# A lower bound from local energies: one C–H σ bond and two empty orbitals of [CH₂=CH···H···AlH₂]⁺ with H1 1.20 Å from C2 and 1.95 Å from Al

The reacting complex [CH₂=CH···H···AlH₂]⁺, with H1 1.20 Å from C2 and 1.95 Å from Al, in a straight line. It lies in the xy plane. We keep 2 electrons in 4 atom-centred combinations of RHF/6-31G* orbitals, and freeze the other 28. They are 1 = s(H1), 2 = sp(C2→H1), 3 = pz(Al), 4 = p(Al). Only the Coulomb integrals (pp|qq) are kept, and the mean field of the others is included in h. Off-diagonal elements of h that are smaller than 20 millihartree are dropped.

H = Σ h_pq E_pq + ½ Σ (pq|rs) (E_pq E_rs − δ_qr E_ps), where E_pq = a†_p↑ a_q↑ + a†_p↓ a_q↓. It is defined by these rounded integrals, in units of 5 millihartree, with h_pq = h_qp and (pq|rs) = (qp|rs) = (rs|pq). Any others are zero.
h11 = −225, h22 = −203, h33 = −116, h44 = −127, h12 = −77, h14 = 43
(11|11) = 171, (11|22) = 96, (11|33) = 46, (11|44) = 61, (22|22) = 157, (22|33) = 34, (22|44) = 41, (33|33) = 62, (33|44) = 58, (44|44) = 67

Proved bounds are rounded outwards, and the gaps between them come from the printed numbers. Means, estimates and other approximate numbers below are rounded one at a time, so a list of them can miss its exact total in the last digit, and one that shows as zero may just be small. The bounds and gains that are used to compare choices come from unrounded coefficients, so a proof with rounded ones can differ from them. Choices that are combined are tuned again together, so their gains do not simply add.

The aim is to bound the lowest energy E with one up and one down electron from below, using only a guess at the sizes of the ground state's amplitudes.

## A trial state

For an upper bound use a Gutzwiller state ψ. Start from the determinant with these molecular orbitals, given as unnormalized combinations of orbitals 1 to 4:
two electrons in (20, 19, 0, −8)
Expand it in occupations of the original orbitals, and multiply each term by g_p for every doubly occupied p, with g = (0.9, 0.7, 1, 0.75).
Let z1 be the number of electrons in orbital 1 minus one, m1 its up electrons minus its down electrons, and so on. Summing exactly over the determinants of ψ gives, after rounding,
⟨z⟩ ≈ (0.03, −0.20, −1.00, −0.82)
⟨z²⟩ ≈ (0.42, 0.42, 1.00, 0.83)
The off-diagonal elements of h contribute −172.4555 to its energy and the rest of H −303.4947, both rounded up, so E ≤ −475.95.

## One square for each pair of determinants

Choose any positive number u_I for each determinant I. If H connects I and J by the element t, take the vector v = u_J |I⟩ ± u_I |J⟩, with the sign of t. The nonnegative operator |t| v v†/(u_I u_J) has that same element, and has |t| u_J/u_I and |t| u_I/u_J on its diagonal. Subtracting one of these for every such pair leaves a diagonal operator, with the values
e_I = H_II − Σ_J |H_IJ| u_J/u_I, summed over J ≠ I.
So E is at least the lowest of these local energies, which is Barta's inequality. The off-diagonal elements of H are the h_pq, for an electron that moves between p and q. Measure the local energies from −332, the lowest H_II, and write a determinant by what each orbital holds.

Taking every u = 1 gives Gershgorin's bound.

The lowest local energies are those of these determinants, and of any with the same sum:
|↑↓00⟩: 0 − 2·77 − 43 = −197
|↑00↓⟩: 41 − 2·43 − 77 = −122
|2000⟩: 53 − 2·77 − 2·43 = −187
So E ≥ −332 − 197 = −529. The mean local energy, weighted by u², is about −52.94.
That mean is the energy of u itself when the signs are ignored, so no choice of u can give a bound above it.

## Improving the guess

Raising u for a determinant raises its own local energy and lowers its neighbours'. So u should grow where the local energy is lowest. Take u to be a product of factors g^f, like a Jastrow factor, where each f is a simple function of the occupations. These are the families to try:
- each orbital's charge: z1, z2, z3, z4
- Gutzwiller factors: z1², z2², z3², z4²
- spins across the strong hops: m1 m2, m1 m4
- charges across the strong hops: z1 z2, z1 z4
- both ends of a strong hop charged: z1² z2², z1² z4²
- other pairs of charges: z1 z3, z2 z3, z2 z4, z3 z4
A family is promising if it accounts for much of the variation in the local energy. So each round shows the share of its variance, weighted by u², that a least-squares fit gains from the family. But the bound depends only on the lowest local energies, so a family helps only if it tells those determinants from their neighbours. The last column is the lowest local energy with that family added, when all the g are tuned to make it highest (computed, not proved). We take the best by that column, for up to four rounds. After each choice we tune the g with a preference for values near 1, round them, and then adjust them in steps of 0.01 to raise the bound. That preference, as well as the rounding, can leave the bound below the value in the table.

## Round 1

| family | share of the variance | lowest local energy |
| --- | --- | --- |
| each orbital's charge | 92% | −169.3 |
| Gutzwiller factors | 60% | −162.3 |
| spins across the strong hops | 36% | −179.5 |
| charges across the strong hops | 69% | −171.8 |
| both ends of a strong hop charged | 35% | −193.2 |
| other pairs of charges | 80% | −168.2 |

Take Gutzwiller factors. Tuning, rounding and adjusting the g gives
u = 0.84^(z1²) · 1.12^(z2²) · 2.01^(z4²)

The lowest local energies are those of these determinants, and of any with the same sum, where the ratios are shown rounded:
|↑↓00⟩: 0 − 154·0.9408 − 43·0.4179 ≈ −162.85
|↑00↓⟩: 41 − 86·1.6884 − 77·0.7500 ≈ −161.95
|0↑0↓⟩: 43 − 43·2.3929 − 77·1.3333 ≈ −162.56
So E ≥ −332 − 162.86 = −494.86. The mean local energy, weighted by u², is about −57.71.

## Round 2

| family | share of the variance | lowest local energy |
| --- | --- | --- |
| each orbital's charge | 54% | −144.0 |
| spins across the strong hops | 2% | −162.3 |
| charges across the strong hops | 55% | −144.0 |
| both ends of a strong hop charged | 2% | −162.3 |
| other pairs of charges | 50% | −144.0 |

Take each orbital's charge. Tuning, rounding and adjusting the g gives
u = 0.96^(z1²) · 0.84^(z2²) · 0.87^(z4²) · 1.49^(z1) · 1.25^(z2) · 0.54^(z4)

The lowest local energies are those of these determinants, and of any with the same sum, where the ratios are shown rounded:
|↑00↓⟩: 41 − 43·2.3045 − 77·0.9588 − 43·0.3027 ≈ −144.94
|0↑0↓⟩: 43 − 43·2.5006 − 77·1.0430 ≈ −144.84
|0200⟩: 83 − 154·1.4782 ≈ −144.64
So E ≥ −332 − 144.94 = −476.94. The mean local energy, weighted by u², is about −102.06.

## Round 3

| family | share of the variance | lowest local energy |
| --- | --- | --- |
| spins across the strong hops | 3% | −144.0 |
| charges across the strong hops | 3% | −144.0 |
| both ends of a strong hop charged | 3% | −144.0 |
| other pairs of charges | 3% | −144.0 |

None of these beats the previous table's best by more than 2 millihartree, so stop.

## Where the slack is

The bound is about 0.99 below the upper bound. In ψ the squares account for 0.02 of that, and local energies above the lowest for 0.97. A perfect u would give about −475.98 (computed, not proved), which is the lowest energy if every off-diagonal element of H is made negative. That is E itself, to these digits, so the fermions' signs cost nothing here.

## Result

So −476.94 ≤ E ≤ −475.95 is proved for this Hamiltonian. The window is 0.99 wide (about 5.0 millihartree). Diagonalizing in floating point gives E ≈ −475.98, which isn't part of the proof.

# The same method for 2 electrons in 4 orbitals of [CH₂=CH···H···AlH₂]⁺ with H1 1.48 Å from C2 and 1.67 Å from Al

The reacting complex [CH₂=CH···H···AlH₂]⁺, with H1 1.48 Å from C2 and 1.67 Å from Al, in a straight line. We keep 2 electrons in 4 atom-centred combinations of RHF/6-31G* orbitals, and freeze the other 28. They are 1 = s(H1), 2 = sp(C2), 3 = sp(Al), 4 = p(Al). Only the Coulomb integrals (pp|qq) and the larger exchange integrals (pq|pq) are kept, and the mean field of the others is included in h. Off-diagonal elements of h that are smaller than 20 millihartree are dropped.

H = Σ h_pq E_pq + ½ Σ (pq|rs) (E_pq E_rs − δ_qr E_ps), where E_pq = a†_p↑ a_q↑ + a†_p↓ a_q↓. It is defined by these rounded integrals, in units of 5 millihartree, with h_pq = h_qp and (pq|rs) = (qp|rs) = (rs|pq). Any others are zero.
h11 = −222, h22 = −177, h33 = −128, h44 = −120, h12 = −53, h13 = −52
(11|11) = 160, (11|22) = 80, (11|33) = 66, (11|44) = 50, (22|22) = 144, (22|33) = 40, (22|44) = 34, (33|33) = 68, (33|44) = 58, (44|44) = 62
(34|34) = 5

The aim is to bound the lowest energy E with one up and one down electron from below, using only a guess at the sizes of the ground state's amplitudes.

## A trial state

For an upper bound use a Gutzwiller state ψ. Start from the determinant with these molecular orbitals, given as unnormalized combinations of orbitals 1 to 4:
two electrons in (10, 8, 5, 0)
Expand it in occupations of the original orbitals, and multiply each term by g_p for every doubly occupied p, with g = (0.9, 0.6, 0.8, 1).
Summing exactly over the determinants of ψ gives, after rounding,
⟨z⟩ ≈ (0.10, −0.39, −0.71, −1.00)
⟨z²⟩ ≈ (0.43, 0.48, 0.74, 1.00)
The off-diagonal elements of h contribute −142.415 to its energy and the rest of H −291.738, both rounded up, so E ≤ −434.15.

## One square for each pair of determinants

The off-diagonal elements of H are the h_pq, for an electron that moves between p and q, and the exchange integrals (pq|pq), for two opposite spins that change places or a pair that moves. Measure the local energies from −319, the lowest H_II, and write a determinant by what each orbital holds.

Taking every u = 1 gives Gershgorin's bound.

The lowest local energies are those of these determinants, and of any with the same sum:
|↑↓00⟩: 0 − 2·53 − 52 = −158
|2000⟩: 35 − 2·53 − 2·52 = −175
|↑0↓0⟩: 35 − 2·52 − 53 = −122
So E ≥ −319 − 175 = −494. The mean local energy, weighted by u², is about −42.63.

## Improving the guess

Take u to be a product of factors g^f, like a Jastrow factor, where each f is a simple function of the occupations. These are the families to try:
- each orbital's charge: z1, z2, z3, z4
- Gutzwiller factors: z1², z2², z3², z4²
- spins across the strong hops: m1 m2, m1 m3
- charges across the strong hops: z1 z2, z1 z3
- both ends of a strong hop charged: z1² z2², z1² z3²
- other pairs of charges: z1 z4, z2 z3, z2 z4, z3 z4
- other coupled spins: m3 m4
The last column is the lowest local energy with that family added, when all the g are tuned to make it highest (computed, not proved).

## Round 1

| family | share of the variance | lowest local energy |
| --- | --- | --- |
| each orbital's charge | 91% | −135.2 |
| Gutzwiller factors | 60% | −139.5 |
| spins across the strong hops | 41% | −156.9 |
| charges across the strong hops | 65% | −150.0 |
| both ends of a strong hop charged | 32% | −163.9 |
| other pairs of charges | 83% | −129.2 |
| other coupled spins | 23% | −175.0 |

Take other pairs of charges. Tuning, rounding and adjusting the g gives
u = 0.71^(z1 z4) · 0.8^(z2 z3) · 0.89^(z2 z4) · 1.58^(z3 z4)

The lowest local energies are those of these determinants, and of any with the same sum, where the ratios are shown rounded:
|↑↓00⟩: 0 − 53·1.0028 − 53·0.9972 − 52·0.4494 ≈ −129.37
|2000⟩: 35 − 106·0.9972 − 104·0.5617 ≈ −129.12
|↑0↓0⟩: 35 − 52·1.78028 − 53·0.79775 − 52·0.56171 ≈ −129.06
So E ≥ −319 − 129.37 = −448.37. The mean local energy, weighted by u², is about −62.16.

## Round 2

| family | share of the variance | lowest local energy |
| --- | --- | --- |
| each orbital's charge | 14% | −129.2 |
| Gutzwiller factors | 22% | −115.3 |
| spins across the strong hops | 15% | −115.3 |
| charges across the strong hops | 2% | −115.3 |
| both ends of a strong hop charged | 11% | −119.4 |
| other coupled spins | 12% | −129.2 |

Take Gutzwiller factors. Tuning, rounding and adjusting the g gives
u = 0.89^(z1 z4) · 1.16^(z2 z3) · 1.21^(z2 z4) · 1.51^(z3 z4) · 0.88^(z1²) · 0.86^(z2²) · 0.98^(z3²)

The lowest local energies are those of these determinants, and of any with the same sum, where the ratios are shown rounded:
|↑↓00⟩: 0 − 53·1.1935 − 52·0.5293 − 53·0.4799 ≈ −116.21
|↑0↓0⟩: 35 − 52·1.697 − 53·0.753 − 52·0.438 ≈ −115.93
|2000⟩: 35 − 106·0.83785 − 104·0.58918 ≈ −115.09
So E ≥ −319 − 116.22 = −435.22. The mean local energy, weighted by u², is about −82.60.

## Round 3

| family | share of the variance | lowest local energy |
| --- | --- | --- |
| each orbital's charge | 2% | −115.3 |
| spins across the strong hops | 2% | −115.3 |
| charges across the strong hops | 2% | −115.3 |
| both ends of a strong hop charged | 2% | −115.3 |
| other coupled spins | 2% | −115.3 |

None of these beats the previous table's best by more than 2 millihartree, so stop.

## Where the slack is

The bound is about 1.07 below the upper bound. In ψ the squares account for 0.30 of that, and local energies above the lowest for 0.76. Rounding accounts for the remaining 0.01. A perfect u would give about −434.34 (computed, not proved), which is the lowest energy if every off-diagonal element of H is made negative. That is E itself, to these digits, so the fermions' signs cost nothing here.

## Result

So −435.22 ≤ E ≤ −434.15 is proved for this Hamiltonian. The window is 1.07 wide (about 5.4 millihartree). Diagonalizing in floating point gives E ≈ −434.34, which isn't part of the proof.

# The same method for one Al–H σ bond and two empty orbitals of [CH₂=CH···H···AlH₂]⁺ with H1 2.37 Å from C2 and 1.56 Å from Al

The reacting complex [CH₂=CH···H···AlH₂]⁺, with H1 2.37 Å from C2 and 1.56 Å from Al, in a straight line. It lies in the xy plane. We keep 2 electrons in 4 atom-centred combinations of RHF/6-31G* orbitals, and freeze the other 28. They are 1 = s(H1), 2 = sp(Al→H1), 3 = p(C2), 4 = pz(Al). Only the Coulomb integrals (pp|qq) and the larger exchange integrals (pq|pq) are kept, and the mean field of the others is included in h. Off-diagonal elements of h that are smaller than 20 millihartree are dropped.

H = Σ h_pq E_pq + ½ Σ (pq|rs) (E_pq E_rs − δ_qr E_ps), where E_pq = a†_p↑ a_q↑ + a†_p↓ a_q↓. It is defined by these rounded integrals, in units of 5 millihartree, with h_pq = h_qp and (pq|rs) = (qp|rs) = (rs|pq). Any others are zero.
h11 = −209, h22 = −126, h33 = −122, h44 = −118, h12 = −54, h13 = −18
(11|11) = 148, (11|22) = 69, (11|33) = 50, (11|44) = 51, (22|22) = 70, (22|33) = 32, (22|44) = 59, (33|33) = 127, (33|44) = 27, (44|44) = 62
(24|24) = 6

The aim is to bound the lowest energy E with one up and one down electron from below, using only a guess at the sizes of the ground state's amplitudes.

## A trial state

For an upper bound use a Gutzwiller state ψ. Start from the determinant with these molecular orbitals, given as unnormalized combinations of orbitals 1 to 4:
two electrons in (50, 31, 13, 0)
Expand it in occupations of the original orbitals, and multiply each term by g_p for every doubly occupied p, with g = (0.8, 0.9, 0.55, 1).
Summing exactly over the determinants of ψ gives, after rounding,
⟨z⟩ ≈ (0.27, −0.38, −0.89, −1.00)
⟨z²⟩ ≈ (0.47, 0.52, 0.89, 1.00)
The off-diagonal elements of h contribute −107.969 to its energy and the rest of H −261.183, both rounded up, so E ≤ −369.15.

## One square for each pair of determinants

The off-diagonal elements of H are the h_pq, for an electron that moves between p and q, and the exchange integrals (pq|pq), for two opposite spins that change places or a pair that moves. Measure the local energies from −281, the lowest H_II, and write a determinant by what each orbital holds.

Taking every u = 1 gives Gershgorin's bound.

The lowest local energies are those of these determinants, and of any with the same sum:
|↑0↓0⟩: 0 − 54 − 2·18 = −90
|2000⟩: 11 − 2·54 − 2·18 = −133
|↑↓00⟩: 15 − 2·54 − 18 = −111
So E ≥ −281 − 133 = −414. The mean local energy, weighted by u², is about −18.56.

## Improving the guess

Take u to be a product of factors g^f, like a Jastrow factor, where each f is a simple function of the occupations. These are the families to try:
- each orbital's charge: z1, z2, z3, z4
- Gutzwiller factors: z1², z2², z3², z4²
- spins across the strong hops: m1 m2, m1 m3
- charges across the strong hops: z1 z2, z1 z3
- both ends of a strong hop charged: z1² z2², z1² z3²
- other pairs of charges: z1 z4, z2 z3, z2 z4, z3 z4
- other coupled spins: m2 m4
The last column is the lowest local energy with that family added, when all the g are tuned to make it highest (computed, not proved).

## Round 1

| family | share of the variance | lowest local energy |
| --- | --- | --- |
| each orbital's charge | 88% | −100.8 |
| Gutzwiller factors | 55% | −106.0 |
| spins across the strong hops | 38% | −118.4 |
| charges across the strong hops | 57% | −104.7 |
| both ends of a strong hop charged | 29% | −120.9 |
| other pairs of charges | 85% | −97.7 |
| other coupled spins | 7% | −133.0 |

Take other pairs of charges. Tuning, rounding and adjusting the g gives
u = 0.53^(z1 z4) · 0.72^(z2 z3) · 0.82^(z2 z4) · 2.33^(z3 z4)

The lowest local energies are those of these determinants, and of any with the same sum, where the ratios are shown rounded:
|↑0↓0⟩: 0 − 18·3.1653 − 54·0.6463 − 18·0.3159 ≈ −97.56
|↑↓00⟩: 15 − 54·1.11396 − 54·0.89770 − 18·0.22747 ≈ −97.72
|0↑↓0⟩: 65 − 54·1.5472 − 18·4.3962 ≈ −97.68
So E ≥ −281 − 97.73 = −378.73. The mean local energy, weighted by u², is about −62.49.

## Round 2

| family | share of the variance | lowest local energy |
| --- | --- | --- |
| each orbital's charge | 14% | −97.7 |
| Gutzwiller factors | 22% | −88.2 |
| spins across the strong hops | 20% | −88.2 |
| charges across the strong hops | 4% | −88.2 |
| both ends of a strong hop charged | 10% | −88.4 |
| other coupled spins | 4% | −97.7 |

Take Gutzwiller factors. Tuning, rounding and adjusting the g gives
u = 0.79^(z1 z4) · 1.17^(z2 z3) · 0.99^(z2 z4) · 2.67^(z3 z4) · 0.81^(z1²) · 1.05^(z2²) · 0.88^(z3²)

The lowest local energies are those of these determinants, and of any with the same sum, where the ratios are shown rounded:
|↑↓00⟩: 15 − 54·1.2470 − 54·0.5801 − 18·0.2723 ≈ −88.56
|0↑↓0⟩: 65 − 54·1.62447 − 18·3.67182 ≈ −88.81
|0200⟩: 99 − 108·1.72393 − 6·0.30768 ≈ −89.03
So E ≥ −281 − 89.04 = −370.04. The mean local energy, weighted by u², is about −73.97.

## Round 3

| family | share of the variance | lowest local energy |
| --- | --- | --- |
| each orbital's charge | 1% | −88.2 |
| spins across the strong hops | 1% | −88.2 |
| charges across the strong hops | 1% | −88.2 |
| both ends of a strong hop charged | 1% | −88.2 |
| other coupled spins | 1% | −88.2 |

None of these beats the previous table's best by more than 2 millihartree, so stop.

## Where the slack is

The bound is about 0.89 below the upper bound. In ψ the squares account for 0.23 of that, and local energies above the lowest for 0.65. Rounding accounts for the remaining 0.01. A perfect u would give about −369.24 (computed, not proved), which is the lowest energy if every off-diagonal element of H is made negative. That is E itself, to these digits, so the fermions' signs cost nothing here.

## Result

So −370.04 ≤ E ≤ −369.15 is proved for this Hamiltonian. The window is 0.89 wide (about 4.5 millihartree). Diagonalizing in floating point gives E ≈ −369.24, which isn't part of the proof.

# The same method for 4 electrons in 5 orbitals of the triplet [CH][AlH2]

The triplet CH₃Al (SMILES [CH][AlH2]). It lies in the yz plane. Bond lengths in Å: C–Al 1.91. We keep 4 electrons in 5 atom-centred combinations of ROHF/cc-pVDZ orbitals of the triplet, and freeze the other 18. They are 1 = sp(C→Al), 2 = sp(Al→C), 3 = px(C), 4 = py(C), 5 = px(Al). Only the Coulomb integrals (pp|qq) and the larger exchange integrals (pq|pq) are kept, and the mean field of the others is included in h.

H = Σ h_pq E_pq + ½ Σ (pq|rs) (E_pq E_rs − δ_qr E_ps), where E_pq = a†_p↑ a_q↑ + a†_p↓ a_q↓. It is defined by these rounded integrals, in units of 10 millihartree, with h_pq = h_qp and (pq|rs) = (qp|rs) = (rs|pq). Any others are zero.
h11 = −209, h22 = −112, h33 = −173, h44 = −171, h55 = −91, h12 = −30, h35 = −8
(11|11) = 74, (11|22) = 35, (11|33) = 55, (11|44) = 54, (11|55) = 26, (22|22) = 35, (22|33) = 29, (22|44) = 29, (22|55) = 30, (33|33) = 56, (33|44) = 48, (33|55) = 23, (44|44) = 52, (44|55) = 22, (55|55) = 32
(13|13) = 8, (14|14) = 7, (25|25) = 3, (34|34) = 3

The aim is to bound the lowest energy E with three up and one down electron from below, using only a guess at the sizes of the ground state's amplitudes.

## A trial state

For an upper bound use a Gutzwiller state ψ. Start from the determinant with these molecular orbitals, given as unnormalized combinations of orbitals 1 to 5:
two electrons in (5, 3, 0, 0, 0)
one up electron in each of (0, 0, 10, 0, 3) and (0, 0, 0, 1, 0)
Expand it in occupations of the original orbitals, and multiply each term by g_p for every doubly occupied p, with g = (0.9, 0.9, 1, 1, 1).
Summing exactly over the determinants of ψ gives, after rounding,
⟨z⟩ ≈ (0.43, −0.43, −0.08, 0.00, −0.92)
⟨z²⟩ ≈ (0.56, 0.56, 0.08, 0.00, 0.92)
The off-diagonal elements of h contribute −58.3053 to its energy and the rest of H −427.3548, both rounded up, so E ≤ −485.66.

## One square for each pair of determinants

The off-diagonal elements of H are the h_pq, for an electron that moves between p and q, and the exchange integrals (pq|pq), for two opposite spins that change places or a pair that moves. Measure the local energies from −440, the lowest H_II, and write a determinant by what each orbital holds.

Taking every u = 1 gives Gershgorin's bound.

The lowest local energies are those of these determinants, and of any with the same sum:
|20↑↑0⟩: 0 − 2·30 − 8 = −68
|↑↓↑↑0⟩: 7 − 2·30 − 8 = −61
|200↑↑⟩: 9 − 2·30 − 2·8 = −67
So E ≥ −440 − 68 = −508. The mean local energy, weighted by u², is about 5.28.

## Improving the guess

Take u to be a product of factors g^f, like a Jastrow factor, where each f is a simple function of the occupations. These are the families to try:
- each orbital's charge: z1, z2, z3, z4, z5
- Gutzwiller factors: z1², z2², z3², z4², z5²
- each orbital's spin: m1, m2, m3, m4, m5
- spins across the strong hops: m1 m2
- charges across the strong hops: z1 z2
- both ends of a strong hop charged: z1² z2²
- other pairs of charges: z1 z3, z1 z4, z2 z3, z2 z5, z3 z4
- other coupled spins: m1 m3, m1 m4, m2 m5, m3 m4, m3 m5
The last column is the lowest local energy with that family added, when all the g are tuned to make it highest (computed, not proved).

## Round 1

| family | share of the variance | lowest local energy |
| --- | --- | --- |
| each orbital's charge | 71% | −58.0 |
| Gutzwiller factors | 15% | −64.1 |
| each orbital's spin | 10% | −67.5 |
| spins across the strong hops | 15% | −65.3 |
| charges across the strong hops | 7% | −64.6 |
| both ends of a strong hop charged | 0% | −64.6 |
| other pairs of charges | 31% | −61.3 |
| other coupled spins | 2% | −67.5 |

Take each orbital's charge. Tuning, rounding and adjusting the g gives
u = 1.97^(z1) · 1.63^(z2) · 0.78^(z3) · 0.39^(z5)

The lowest local energies are those of these determinants, and of any with the same sum, where the ratios are shown rounded:
|↑↓↑↑0⟩: 7 − 30·1.2085890 − 30·0.8274112 − 8·0.5000000 ≈ −58.08
|200↑↑⟩: 9 − 60·0.8274 − 8·2.0000 − 8·0.1568 ≈ −57.90
|↓↑↑↑0⟩: 22 − 30·1.2085890 − 30·0.8274112 − 15·1.0000000 − 8·0.5000000 ≈ −58.08
So E ≥ −440 − 58.09 = −498.09. The mean local energy, weighted by u², is about −8.72.

## Round 2

| family | share of the variance | lowest local energy |
| --- | --- | --- |
| Gutzwiller factors | 17% | −51.9 |
| each orbital's spin | 37% | −53.7 |
| spins across the strong hops | 40% | −52.1 |
| charges across the strong hops | 3% | −52.4 |
| both ends of a strong hop charged | 3% | −52.1 |
| other pairs of charges | 16% | −55.4 |
| other coupled spins | 20% | −54.0 |

Take Gutzwiller factors. Tuning, rounding and adjusting the g gives
u = 1.9^(z1) · 1.22^(z2) · 0.71^(z3) · 0.6^(z5) · 1.14^(z1²) · 0.72^(z2²) · 0.93^(z3²) · 1.28^(z5²)

The lowest local energies are those of these determinants, and of any with the same sum, where the ratios are shown rounded:
|↑↓↑↑0⟩: 7 − 30·1.2783 − 30·0.5270 − 8·0.6140 ≈ −52.07
|200↑↑⟩: 9 − 60·0.7823 − 8·1.6287 − 8·0.1396 ≈ −52.08
|↓↑↑↑0⟩: 22 − 30·1.2783 − 30·0.5270 − 15·1.0000 − 8·0.6140 ≈ −52.07
So E ≥ −440 − 52.09 = −492.09. The mean local energy, weighted by u², is about −8.55.

## Round 3

| family | share of the variance | lowest local energy |
| --- | --- | --- |
| each orbital's spin | 20% | −49.4 |
| spins across the strong hops | 22% | −51.9 |
| charges across the strong hops | 0% | −51.8 |
| both ends of a strong hop charged | 0% | −51.9 |
| other pairs of charges | 6% | −49.7 |
| other coupled spins | 10% | −49.4 |

Take other coupled spins. Tuning, rounding and adjusting the g gives
u = 1.77^(z1) · 1.12^(z2) · 0.83^(z3) · 0.61^(z5) · 1.08^(z1²) · 0.79^(z2²) · 1.45^(z3²) · 0.76^(z5²) · 1.06^(m1 m3) · 1.04^(m1 m4) · 1.04^(m2 m5) · 2.2^(m3 m4) · 0.59^(m3 m5)

The lowest local energies are those of these determinants, and of any with the same sum, where the ratios are shown rounded:
|20↑↑0⟩: 0 − 30·0.8176 − 30·0.6728 − 8·0.6374 ≈ −49.81
|200↑↑⟩: 9 − 60·0.7416 − 8·1.5690 − 8·0.2199 ≈ −49.81
|02↑↑0⟩: 68 − 30·2.042 − 30·1.680 − 8·0.637 − 3·0.297 ≈ −49.65
So E ≥ −440 − 49.81 = −489.81. The mean local energy, weighted by u², is about −11.91.

## Round 4

| family | share of the variance | lowest local energy |
| --- | --- | --- |
| each orbital's spin | 19% | −49.0 |
| spins across the strong hops | 16% | −48.9 |
| charges across the strong hops | 2% | −49.1 |
| both ends of a strong hop charged | 1% | −49.4 |
| other pairs of charges | 9% | −47.0 |

Take other pairs of charges. Tuning, rounding and adjusting the g gives
u = 1.52^(z1) · 1.13^(z2) · 0.89^(z3) · 0.66^(z5) · 0.83^(z1²) · 1.04^(z2²) · 0.95^(z3²) · 0.89^(z5²) · 1.06^(m1 m3) · 1.05^(m1 m4) · 1.02^(m2 m5) · 2.49^(m3 m4) · 0.67^(m3 m5) · 0.94^(z1 z3) · 1.4^(z2 z3) · 1.18^(z2 z5)

The lowest local energies are those of these determinants, and of any with the same sum, where the ratios are shown rounded:
|20↑↑0⟩: 0 − 30·0.812 − 30·0.656 − 8·0.401 ≈ −47.25
|↑0↑↓↑⟩: 16 − 7·5.5181 − 30·0.5995 − 3·2.1858 ≈ −47.17
|↓↑↑↑0⟩: 22 − 30·1.5249 − 30·0.6053 − 8·0.3437 − 8·0.1778 − 7·0.1812 ≈ −47.35
So E ≥ −440 − 47.35 = −487.35. The mean local energy, weighted by u², is about −23.48.

## Where the slack is

The bound is about 1.69 below the upper bound. In ψ the squares account for 1.45 of that, and local energies above the lowest for 0.24. A perfect u would give about −486.67 (computed, not proved), which is the lowest energy if every off-diagonal element of H is made negative. The rest of the way to E is the price of ignoring the signs, which can't all be favourable around every loop of moves.

## Result

So −487.35 ≤ E ≤ −485.66 is proved for this Hamiltonian. The window is 1.69 wide (about 17 millihartree). Diagonalizing in floating point gives E ≈ −486.66, which isn't part of the proof.